Order of two Bloch levels at Γ in a hexagonal lattice with space group P312

A particle in the infinite continuum has H = −∇² + V, with

V = −0.4 C₁ − 0.2 C₂
C₁ = sin x − sin y − sin(x − y)
C₂ = cos(2x − y − z) + cos(x − 2y + z) + cos(x + y + z)

The coordinates are the phases bᵢ·r of the cell's reciprocal basis, so ∇² = ∂x² + ∂x∂y + ∂y² + 1.5∂z², with energies in units of ħ²b₁²/2m. Reciprocal vectors G = (h, j, l) have integer entries, and |G|² = h² + hj + j² + 1.5l².

At Bloch vector k = (0, 0, 0), sector A is even under (x, y, z) → (−x + y, −x, z) and (−x + y, y, −z). Sector B is even under (−x + y, −x, z), and odd under (−y, −x, −z). Bound their lowest levels, E_A and E_B, and Δ = E_B − E_A.

Bounds are rounded outwards (lower ones down, upper ones up). Percentages, and bounds on Δ for this V, come from the printed numbers.

Term by term V ≥ −(0.4×3 + 0.2×3) = −1.8, and subdividing the cell proves V ≥ v = −1.64.

Sector A has symmetrized waves of kinetic energy 0, 1, 1, …, of which nine are needed.

function | kinetic energy t | mean square
f₁ = 1 | 0 | 1
f₂ = cos x + cos y + cos(x − y) | 1 | 3/2
f₃ = sin x − sin y − sin(x − y) | 1 | 3/2
f₄ = [sin x − sin y − sin(x − y)] cos z | 2.5 | 3/4
f₅ = cos(2x − y) + cos(x − 2y) + cos(x + y) | 3 | 3/2
f₆ = cos 2x + cos 2y + cos(2x − 2y) | 4 | 3/2
f₇ = cos(2x − y − z) + cos(x − 2y + z) + cos(x + y + z) | 4.5 | 3/2
f₈ = [sin 2x − sin 2y − sin(2x − 2y)] cos z | 5.5 | 3/4
f₉ = sin(3x − 2y − z) − sin(3x − y − z) + sin(2x − 3y + z) − sin(2x + y + z) − sin(x − 3y + z) + sin(x + 2y + z) | 8.5 | 3

C₁f₁ = f₃
C₂f₁ = f₇
Vf₁ = −0.4 f₃ − 0.2 f₇
C₁f₃ = (3/2) f₁ − f₂ + f₅ − (1/2) f₆
C₂f₃ = f₄ − f₈ − (1/2) f₉
Vf₃ = −0.6 f₁ + 0.4 f₂ − 0.2 f₄ − 0.4 f₅ + 0.2 f₆ + 0.2 f₈ + 0.1 f₉

So f₁ has energy θ = 0, and squared couplings (after normalization) w₃ = 0.4²×(3/2) = 0.24 and w₇ = 0.2²×(3/2) = 0.06. Orthogonal to f₁ and f₃, H ≥ t + v ≥ 1 − 1.64 = −0.64. So E = −0.761 is a lower bound if the Schur complement of H − E on f₁ and f₃ is nonnegative. Each other function lowers that by at most the product of its couplings over t + v − E, which leaves [[a, b], [b, c]], with
a = 0.761 − 0.06/3.621 ≥ 0.7444
c = 2.6415 − 0.24/0.121 − 0.03/1.621 − 0.24/2.121 − 0.06/3.121 − 0.03/4.621 − 0.03/7.621 ≥ 0.4967
b = −0.6
As a > 0 and ac ≥ b², E_A ≥ −0.761. From above, f₁ + u f₃ has energy (−1.2 u + 1.5 u²)/(1 + 1.5 u²), and u = 0.33 gives E_A ≤ −0.199.

Sector B starts at t = 1.5, 2.5, 2.5, …, of which twelve are needed.

function | t | mean square
g₁ = sin z | 1.5 | 1/2
g₂ = [sin x − sin y − sin(x − y)] sin z | 2.5 | 3/4
g₃ = [cos x + cos y + cos(x − y)] sin z | 2.5 | 3/4
g₄ = sin(2x − y) − sin(x − 2y) − sin(x + y) | 3 | 3/2
g₅ = sin(2x − y + z) − sin(x − 2y − z) − sin(x + y − z) | 4.5 | 3/2
g₆ = sin(2x − y − z) − sin(x − 2y + z) − sin(x + y + z) | 4.5 | 3/2
g₇ = [cos 2x + cos 2y + cos(2x − 2y)] sin z | 5.5 | 3/4
g₈ = cos(3x − 2y) − cos(3x − y) − cos(2x − 3y) + cos(2x + y) + cos(x − 3y) − cos(x + 2y) | 7 | 3
g₉ = [sin x − sin y − sin(x − y)] sin 2z | 7 | 3/4
g₁₀ = sin(2x − y − 2z) − sin(x − 2y + 2z) − sin(x + y + 2z) | 9 | 3/2
g₁₁ = [sin 2x − sin 2y − sin(2x − 2y)] sin 2z | 10 | 3/4
g₁₂ = cos(3x − 2y − 2z) − cos(3x − y − 2z) − cos(2x − 3y + 2z) + cos(2x + y + 2z) + cos(x − 3y + 2z) − cos(x + 2y + 2z) | 13 | 3

C₁g₁ = g₂
C₂g₁ = (1/2) g₄ − (1/2) g₁₀
Vg₁ = −0.4 g₂ − 0.1 g₄ + 0.1 g₁₀
C₁g₂ = (3/2) g₁ − g₃ + (1/2) g₅ − (1/2) g₆ − (1/2) g₇
C₂g₂ = (1/4) g₈ + (1/2) g₉ − (1/2) g₁₁ − (1/4) g₁₂
Vg₂ = −0.6 g₁ + 0.4 g₃ − 0.2 g₅ + 0.2 g₆ + 0.2 g₇ − 0.05 g₈ − 0.1 g₉ + 0.1 g₁₁ + 0.05 g₁₂

Here θ = 1.5, and w₂ = 0.4²×(3/2) = 0.24, w₄ = 0.1²×3 = 0.03 and w₁₀ = 0.1²×3 = 0.03. Keeping g₁ and g₂, with E = 0.739 below 2.5 − 1.64:
a = 0.761 − 0.03/0.621 − 0.03/6.621 ≥ 0.7081
c = 2.6415 − 0.24/0.121 − 0.24/2.121 − 0.06/3.121 − 0.03/4.621 − 0.015/7.621 − 0.015/10.621 ≥ 0.5157
b = −0.6
As a > 0 and ac ≥ b², E_B ≥ 0.739. From above, g₁ + u g₂ has energy (1.5 − 1.2 u + 3.75 u²)/(1 + 1.5 u²), and u = 0.33 gives E_B ≤ 1.301.

So far 0.938 ≤ Δ ≤ 2.062, which already puts A lower. Now let P project on a sector's n functions of least kinetic energy, listed above or not. Ritz's upper bound ignores the rest. Schur's lower bound keeps the couplings to them, but lowers V to −1.64 among them. Aronszajn's lowers W = V + 1.64 ≥ 0 to WP(PWP)⁻¹PW, and also bounds the second level, which Temple's inequality needs.

sector | n | Ritz (upper) | Schur | Aronszajn | Temple | (upper − best lower)/splitting | time
A | 1 | 0.00 | −0.91 | −0.80 | no bound | 53% | 4 ms
A | 3 | −0.220 | −0.262 | −0.259 | −1.388 | 2.6% | 4 ms
A | 7 | −0.230 | −0.254 | −0.252 | −0.311 | 1.5% | 4 ms
A | 18 | −0.24525 | −0.24618 | −0.24616 | −0.25247 | 0.061% | 5 ms
A | 40 | −0.2460177 | −0.2460222 | −0.2460221 | −0.2460870 | 0.00029% | 9 ms
B | 1 | 1.50 | 0.58 | 0.70 | no bound | 53% | 4 ms
B | 3 | 1.28 | 1.14 | 1.15 | 0.81 | 8.7% | 4 ms
B | 8 | 1.2564 | 1.2503 | 1.2503 | 1.2186 | 0.41% | 4 ms
B | 19 | 1.25199 | 1.25131 | 1.25133 | 1.24604 | 0.044% | 5 ms
B | 43 | 1.2514209 | 1.2514177 | 1.2514177 | 1.2513674 | 0.00021% | 8 ms

Hence 1.4974354 ≤ Δ ≤ 1.4974430, and A is lower. Among all the levels at this k (uncertified), E_A is band 1 and E_B is band 8.

First-order perturbation theory gives Δ = 1.5. Second order gives 0 − 0.24/1 − 0.06/4.5 ≈ −0.2533 for A, which is provably too low, by about 0.49% of |Δ|. For B it gives 1.5 − 0.24/1 − 0.03/1.5 − 0.03/7.5 ≈ 1.2360, which is provably too low, by about 1.0% of |Δ|.

By Hellmann–Feynman, ⟨C⟩ is a level's slope in that term's amplitude. Every term has mean 0 in f₁ and g₁. The means in the converged states are uncertified, and the last column is proved.

term | mean in state A | in state B | Δ without the term
C₁ | 1.11 | 1.08 | [1.48, 1.49]
C₂ | 0.15 | 0.18 | [1.49, 1.51]